Order of two Bloch levels at k = (1/2, 1/2, 0) in a base-centred orthorhombic lattice with space group Cccm

A particle in the infinite continuum has H = −∇² + V, with

V = C₁ − C₂ − 0.5 C₃
C₁ = cos x cos y
C₂ = sin x sin y cos z
C₃ = cos 2y

The coordinates are the phases bᵢ·r of the conventional cell's reciprocal basis, so ∇² = ∂x² + 1.5∂y² + 2∂z², with energies in units of ħ²b₁²/2m. Reciprocal vectors G = (h, j, l) have integer entries with h + j even, and |G|² = h² + 1.5j² + 2l².

At Bloch vector k = (1/2, 1/2, 0), sector A is even under (x, y, z) → (x, y, −z), and odd under (−x, −y, z). Sector B is even under (−x, −y, −z) and (x, y, −z). Bound their lowest levels, E_A and E_B, and Δ = E_B − E_A.

Bounds are rounded outwards (lower ones down, upper ones up). Percentages, and bounds on Δ for this V, come from the printed numbers.

Term by term V ≥ −(1×1 + 1×1 + 0.5×1) = −2.5, and subdividing the cell proves V ≥ v = −1.51.

Sector A has symmetrized waves of kinetic energy 0.625, 2.625, 2.625, …, of which 13 are needed.

function | kinetic energy t | mean square
f₁ = sin(x/2 + y/2) | 0.625 | 1/2
f₂ = sin(3x/2 − y/2) | 2.625 | 1/2
f₃ = sin(x/2 + y/2) cos z | 2.625 | 1/4
f₄ = sin(x/2 − 3y/2) | 3.625 | 1/2
f₅ = sin(3x/2 − y/2) cos z | 4.625 | 1/4
f₆ = sin(3x/2 + 3y/2) | 5.625 | 1/2
f₇ = sin(x/2 − 3y/2) cos z | 5.625 | 1/4
f₈ = sin(3x/2 + 3y/2) cos z | 7.625 | 1/4
f₉ = sin(x/2 + 5y/2) | 9.625 | 1/2
f₁₀ = sin(3x/2 − 5y/2) | 11.625 | 1/2
f₁₁ = sin(x/2 + 5y/2) cos z | 11.625 | 1/4
f₁₂ = sin(3x/2 − 5y/2) cos z | 13.625 | 1/4
f₁₃ = sin(x/2 − 7y/2) | 18.625 | 1/2

C₁f₁ = −(1/4) f₁ + (1/4) f₂ − (1/4) f₄ + (1/4) f₆
C₂f₁ = (1/4) f₃ + (1/4) f₅ − (1/4) f₇ − (1/4) f₈
C₃f₁ = (1/2) f₄ + (1/2) f₉
Vf₁ = −0.25 f₁ + 0.25 f₂ − 0.25 f₃ − 0.5 f₄ − 0.25 f₅ + 0.25 f₆ + 0.25 f₇ + 0.25 f₈ − 0.25 f₉
C₁f₄ = −(1/4) f₁ + (1/4) f₂ − (1/4) f₉ + (1/4) f₁₀
C₂f₄ = −(1/4) f₃ − (1/4) f₅ + (1/4) f₁₁ + (1/4) f₁₂
C₃f₄ = (1/2) f₁ + (1/2) f₁₃
Vf₄ = −0.5 f₁ + 0.25 f₂ + 0.25 f₃ + 0.25 f₅ − 0.25 f₉ + 0.25 f₁₀ − 0.25 f₁₁ − 0.25 f₁₂ − 0.25 f₁₃

So f₁ has energy θ = 0.625 − 0.25 = 0.375, and squared couplings (after normalization) w₂ = 0.25² = 0.0625, w₃ = 0.25²/2 = 0.03125, w₄ = 0.5² = 0.25, w₅ = 0.25²/2 = 0.03125, w₆ = 0.25² = 0.0625, w₇ = 0.25²/2 = 0.03125, w₈ = 0.25²/2 = 0.03125 and w₉ = 0.25² = 0.0625. Orthogonal to f₁ and f₄, H ≥ t + v ≥ 2.625 − 1.51 = 1.115. So E = 0.147 is a lower bound if the Schur complement of H − E on f₁ and f₄ is nonnegative. Each other function lowers that by at most the product of its couplings over t + v − E, which leaves 1/2 × [[a, b], [b, c]], with
a = 0.228 − 0.09375/0.968 − 0.03125/2.968 − 0.09375/3.968 − 0.03125/5.968 − 0.0625/7.968 ≥ 0.0839
c = 3.478 − 0.09375/0.968 − 0.03125/2.968 − 0.0625/7.968 − 0.09375/9.968 − 0.03125/11.968 − 0.0625/16.968 ≥ 3.347
|b| = |−0.5 − 0.03125/0.968 + 0.03125/2.968 − 0.0625/7.968| ≤ 0.5296
As a > 0 and ac ≥ b², E_A ≥ 0.147. From above, f₁ + u f₄ has energy (0.375 − u + 3.625 u²)/(1 + u²), and u = 0.15 gives E_A ≤ 0.300.

Sector B starts at t = 0.625, 2.625, 2.625, …, of which 14 are needed.

function | t | mean square
g₁ = cos(x/2 + y/2) | 0.625 | 1/2
g₂ = cos(3x/2 − y/2) | 2.625 | 1/2
g₃ = cos(x/2 + y/2) cos z | 2.625 | 1/4
g₄ = cos(x/2 − 3y/2) | 3.625 | 1/2
g₅ = cos(3x/2 − y/2) cos z | 4.625 | 1/4
g₆ = cos(3x/2 + 3y/2) | 5.625 | 1/2
g₇ = cos(x/2 − 3y/2) cos z | 5.625 | 1/4
g₈ = cos(5x/2 + y/2) | 6.625 | 1/2
g₉ = cos(3x/2 + 3y/2) cos z | 7.625 | 1/4
g₁₀ = cos(5x/2 + y/2) cos z | 8.625 | 1/4
g₁₁ = cos(5x/2 − 3y/2) | 9.625 | 1/2
g₁₂ = cos(x/2 + 5y/2) | 9.625 | 1/2
g₁₃ = cos(5x/2 − 3y/2) cos z | 11.625 | 1/4
g₁₄ = cos(3x/2 − 5y/2) | 11.625 | 1/2

C₁g₁ = (1/4) g₁ + (1/4) g₂ + (1/4) g₄ + (1/4) g₆
C₂g₁ = −(1/4) g₃ + (1/4) g₅ + (1/4) g₇ − (1/4) g₉
C₃g₁ = (1/2) g₄ + (1/2) g₁₂
Vg₁ = 0.25 g₁ + 0.25 g₂ + 0.25 g₃ − 0.25 g₅ + 0.25 g₆ − 0.25 g₇ + 0.25 g₉ − 0.25 g₁₂
C₁g₂ = (1/4) g₁ + (1/4) g₄ + (1/4) g₈ + (1/4) g₁₁
C₂g₂ = (1/4) g₃ − (1/4) g₇ − (1/4) g₁₀ + (1/4) g₁₃
C₃g₂ = (1/2) g₆ + (1/2) g₁₄
Vg₂ = 0.25 g₁ − 0.25 g₃ + 0.25 g₄ − 0.25 g₆ + 0.25 g₇ + 0.25 g₈ + 0.25 g₁₀ + 0.25 g₁₁ − 0.25 g₁₃ − 0.25 g₁₄

Here θ = 0.625 + 0.25 = 0.875, and w₂ = 0.25² = 0.0625, w₃ = 0.25²/2 = 0.03125, w₅ = 0.25²/2 = 0.03125, w₆ = 0.25² = 0.0625, w₇ = 0.25²/2 = 0.03125, w₉ = 0.25²/2 = 0.03125 and w₁₂ = 0.25² = 0.0625. Keeping g₁ and g₂, with E = 0.679 below 2.625 − 1.51:
a = 0.196 − 0.03125/0.436 − 0.03125/2.436 − 0.09375/3.436 − 0.03125/5.436 − 0.0625/7.436 ≥ 0.07
c = 1.946 − 0.03125/0.436 − 0.0625/1.436 − 0.09375/3.436 − 0.0625/4.436 − 0.03125/6.436 − 0.0625/7.436 − 0.09375/9.436 ≥ 1.7662
|b| = |0.25 + 0.03125/0.436 + 0.09375/3.436| ≤ 0.349
As a > 0 and ac ≥ b², E_B ≥ 0.679. From above, g₁ + u g₂ has energy (0.875 + 0.5 u + 2.625 u²)/(1 + u²), and u = −0.14 gives E_B ≤ 0.840.

So far 0.379 ≤ Δ ≤ 0.693, which already puts A lower. Now let P project on a sector's n functions of least kinetic energy, listed above or not. Ritz's upper bound ignores the rest. Schur's lower bound keeps the couplings to them, but lowers V to −1.51 among them. Aronszajn's lowers W = V + 1.51 ≥ 0 to WP(PWP)⁻¹PW, and also bounds the second level, which Temple's inequality needs.

sector | n | Ritz (upper) | Schur | Aronszajn | Temple | (upper − best lower)/splitting | time
A | 1 | 0.38 | 0.11 | 0.15 | −0.39 | 41% | 3 ms
A | 3 | 0.34 | 0.15 | 0.18 | 0.05 | 29% | 4 ms
A | 7 | 0.236 | 0.218 | 0.219 | 0.167 | 3.1% | 4 ms
A | 18 | 0.22163 | 0.22127 | 0.22128 | 0.21888 | 0.063% | 3 ms
A | 41 | 0.2213124 | 0.2213083 | 0.2213084 | 0.2212564 | 0.00072% | 6 ms
B | 1 | 0.88 | 0.62 | 0.65 | −0.43 | 41% | 3 ms
B | 3 | 0.821 | 0.756 | 0.760 | 0.625 | 11% | 3 ms
B | 7 | 0.789 | 0.774 | 0.774 | 0.734 | 2.7% | 3 ms
B | 18 | 0.77744 | 0.77732 | 0.77732 | 0.77641 | 0.022% | 4 ms
B | 41 | 0.7773334 | 0.7773306 | 0.7773306 | 0.7772919 | 0.00050% | 6 ms

Hence 0.5560182 ≤ Δ ≤ 0.5560250, and A is lower. Among all the levels at this k (uncertified), E_A is band 1 and E_B is band 2.

First-order perturbation theory gives Δ = 0.5. Second order gives 0.375 − 0.09375/2 − 0.25/3 − 0.03125/4 − 0.09375/5 − 0.03125/7 − 0.0625/9 ≈ 0.207 for A, which is provably too low, by about 2.6% of |Δ|. For B it gives 0.875 − 0.09375/2 − 0.03125/4 − 0.09375/5 − 0.03125/7 − 0.0625/9 ≈ 0.790, which is provably too high, by about 2.3% of |Δ|.

By Hellmann–Feynman, ⟨C⟩ is a level's slope in that term's amplitude. The means in the converged states are uncertified, and the last column is proved.

term | mean in f₁ | in state A | in g₁ | in state B | Δ without the term
C₁ | −1/4 | −0.41 | 1/4 | 0.13 | [−0.000001, 0.000001]
C₂ | 0 | 0.04 | 0 | 0.07 | [0.573, 0.574]
C₃ | 0 | 0.18 | 0 | 0.04 | [0.478, 0.479]